Casimir inequalities for a spin-(1, 1, ½) Heisenberg strip with three sites, one triangle and one square per cell

Each cell n ∈ ℤ has spins aₙ, bₙ and cₙ of lengths 1, 1 and ½ (ħ = 1), and

H = Σₙ [aₙ·bₙ + aₙ·cₙ + bₙ·cₙ + aₙ·aₙ₊₁ + bₙ·bₙ₊₁].

Bound the ground-state energy per cell, e, in exact rationals by adding angular momenta.

Bounds and percentage ranges are rounded outwards (lower ends down, upper ends up), but a fraction's decimal after ≈ is rounded to the nearest. The gap and percentages come from the printed bounds.

Averaged over n, let x = ⟨aₙ·bₙ⟩, y = ⟨aₙ·cₙ + bₙ·cₙ⟩/2 and z = ⟨aₙ·aₙ₊₁ + bₙ·bₙ₊₁⟩/2, so that e = x + 2y + 2z. A block here is two groups of spins, with one coupling inside each and one between them. The pairs in a group of total length A add up to [A(A + 1) − Σs(s + 1)]/2, and groups of lengths A ≥ B have a scalar product in [−B(A + 1), AB]. A block's lowest level, averaged over its images under the lattice's symmetries, is a linear inequality on the means, and a linear program combines these.

Single bonds give x ≥ −2, y ≥ −1 and z ≥ −2, so e ≥ −2 − 2 − 4 = −8.

Blocks of three spins:
- (a₁ + b₁ + c₁)² ≥ 3/4 (spin ½ or more) puts its three pairs' sum at or above (3/4 − 2×2 − 3/4)/2, so x + 2y ≥ −2 (the last optimum had −4).
- a₂·(a₁ + a₃) ≥ −1×(2 + 1), so z ≥ −3/2 (was −2).
Then e = (x + 2y) + 2z ≥ −2 − 3 = −5. An optimal point is x = −1, y = −1/2, z = −3/2. Such blocks of four, five or six gain nothing in x, y and z alone.

Bring in the uncoupled p = ⟨aₙ·cₙ₊₁ + bₙ·cₙ₊₁ + cₙ·aₙ₊₁ + cₙ·bₙ₊₁⟩/4, which must cancel in the end:
- With a₂ + c₂ of length ½ or 3/2, 3 (a₂ + c₂)·(a₁ + b₂ + a₃) + 8 a₂·c₂ is at least −6 − 8 = −14 or −18 + 4 = −14, so 3x + 11y + 6z + 6p ≥ −14.
- a₂·(a₁ + b₂ + a₃) ≥ −1×(3 + 1), so x + 2z ≥ −4.
- With a₂ + b₂ of length 0, 1 or 2, −2 c₁·(a₂ + b₂) + a₂·b₂ is at least 0 − 2 = −2, −1 − 1 = −2 or −2 + 1 = −1, so x − 4p ≥ −2.
Then e = (2/11)(3x + 11y + 6z + 6p) + (2/11)(x + 2z) + (3/11)(x − 4p) + (6/11)z ≥ −28/11 − 8/11 − 6/11 − 9/11 = −51/11 ≈ −4.6364. An optimal point is x = −1, y = −7/22, z = −3/2, p = 1/4.

Bring in the uncoupled q = ⟨aₙ·bₙ₊₁ + bₙ·aₙ₊₁⟩/2 and r = ⟨aₙ·aₙ₊₂ + bₙ·bₙ₊₂⟩/2, which must cancel in the end:
- With a₁ + b₂ + c₂ + a₃ of length ½, 3/2, 5/2 or 7/2, 7 a₂·(a₁ + b₂ + c₂ + a₃) + 2 (a₁·b₂ + a₁·c₂ + a₁·a₃ + b₂·c₂ + b₂·a₃ + c₂·a₃) is at least −7 − 6 = −13, −35/2 − 3 = −41/2, −49/2 + 2 = −45/2 or −63/2 + 9 = −45/2, so 7x + 9y + 14z + 4p + 4q + 2r ≥ −45/2.
- With a₁ + b₂ + a₃ and a₂ + c₂ of lengths (0, ½), (0, 3/2), (1, ½), (1, 3/2), (2, ½), (2, 3/2), (3, ½) or (3, 3/2), 6 (a₂ + c₂)·(a₁ + b₂ + a₃) + a₁·b₂ + a₁·a₃ + b₂·a₃ + 16 a₂·c₂ is at least −19, 5, −24, −9, −25, −19, −25 or −25, so 6x + 22y + 12z + 12p + 2q + r ≥ −25.
- With a₂ + b₂ of length 0, 1 or 2, −4 c₁·(a₂ + b₂) + a₂·b₂ is at least 0 − 2 = −2, −2 − 1 = −3 or −4 + 1 = −3, so x − 8p ≥ −3.
- With a₁ + c₂ + a₃ of length ½, 3/2 or 5/2, 5 a₂·(a₁ + c₂ + a₃) + 2 (a₁·c₂ + a₁·a₃ + c₂·a₃) is at least −5 − 4 = −9, −25/2 − 1 = −27/2 or −35/2 + 4 = −27/2, so 5y + 10z + 4p + 2r ≥ −27/2.
- With b₁ + c₁ of length ½ or 3/2, −3 a₂·(b₁ + c₁) + 2 b₁·c₁ is at least −3/2 − 2 = −7/2 or −9/2 + 1 = −7/2, so 2y − 3p − 3q ≥ −7/2.
- a₁·a₃ ≤ 1×1, so r ≤ 1.
Then e = (537/4690)(7x + 9y + 14z + 4p + 4q + 2r) + (9/335)(6x + 22y + 12z + 12p + 2q + r) + (5/134)(x − 8p) + (1/134)(5y + 10z + 4p + 2r) + (80/469)(2y − 3p − 3q) − (127/469)r ≥ −4833/1876 − 45/67 − 15/134 − 27/268 − 40/67 − 127/469 = −290/67 ≈ −4.3284. An optimal point is x = −33/67, y = −65/134, z = −96/67, p = 21/67, q = 71/134, r = 1.

All two-group blocks of up to six among seven consecutive spins (ordered a₁, b₁, c₁, a₂, …), with 10 unknowns, give e ≥ −121/28 ≈ −4.3214 from 7 inequalities, a separate certificate that is not printed. The uncoupled p, q and r were picked with hindsight, by trying subsets of the means in this program's certificate.

From above, take products of blocks in which two groups at full length are coupled to their least total spin. The projection theorem gives the moments, and a bond between blocks has their product. Periods of 1, 2 and 3 cells were searched.
- Single spins, repeated every two cells: point a₁, c₁, b₂, c₂ up and b₁, a₂ down. Then x = −1, y = (−2×1/2 + 2×1/2)/4 = 0 and z = −1, so e ≤ −3.
- Pairs: nothing lower was found.
- Up to five spins, repeated every two cells: couple a₁ + c₁ + b₂ (spin 5/2) with b₁ + a₂ (spin 2) to total spin ½, pointing up, so that, for example, ⟨b₁·c₁⟩ = −7/10, ⟨a₁·b₁⟩ = −7/5, ⟨cᶻ₁⟩ = 7/30, ⟨aᶻ₁⟩ = 7/15 and ⟨bᶻ₁⟩ = −1/3; point c₂ down. Then x = −7/5, y = (−7/10 − 7/30 + 1/2 + 1/6)/4 = −1/15 and z = (−2×7/5 − 2×7/45)/4 = −7/9, so e ≤ −139/45 ≈ −3.0889.

Numerically, weighted clusters of 9 spins certify e ≥ −4.183 (0.2 s for the best cluster tried), and a matrix-product state of bond dimension 32 certifies e ≤ −3.947 (2 s). The gap between the rational bounds −121/28 (from all two-group blocks) and −139/45 is 1.23, about 31% of |e| ≈ 3.947. By the numerical bounds, the rational lower bound's own error is 11 to 31% of that gap.

The matrix-product state has x = −1.0617, y = −0.2261, z = −1.2168, p = 0.1322, q = 0.7580 and r = 0.7605 (uncertified). Its excess over −290/67, which includes its own error, is the sum of each inequality's slack times its multiplier:

inequality | slack | multiplier | product
7x + 9y + 14z + 4p + 4q + 2r ≥ −45/2 | 1.0798 | 537/4690 | 0.1236
6x + 22y + 12z + 12p + 2q + r ≥ −25 | 2.9169 | 9/335 | 0.0784
x − 8p ≥ −3 | 0.8807 | 5/134 | 0.0329
5y + 10z + 4p + 2r ≥ −27/2 | 2.2513 | 1/134 | 0.0168
2y − 3p − 3q ≥ −7/2 | 0.3772 | 80/469 | 0.0643
r ≤ 1 | 0.2395 | 127/469 | 0.0649

These products, from the rounded means, add up to 0.3809.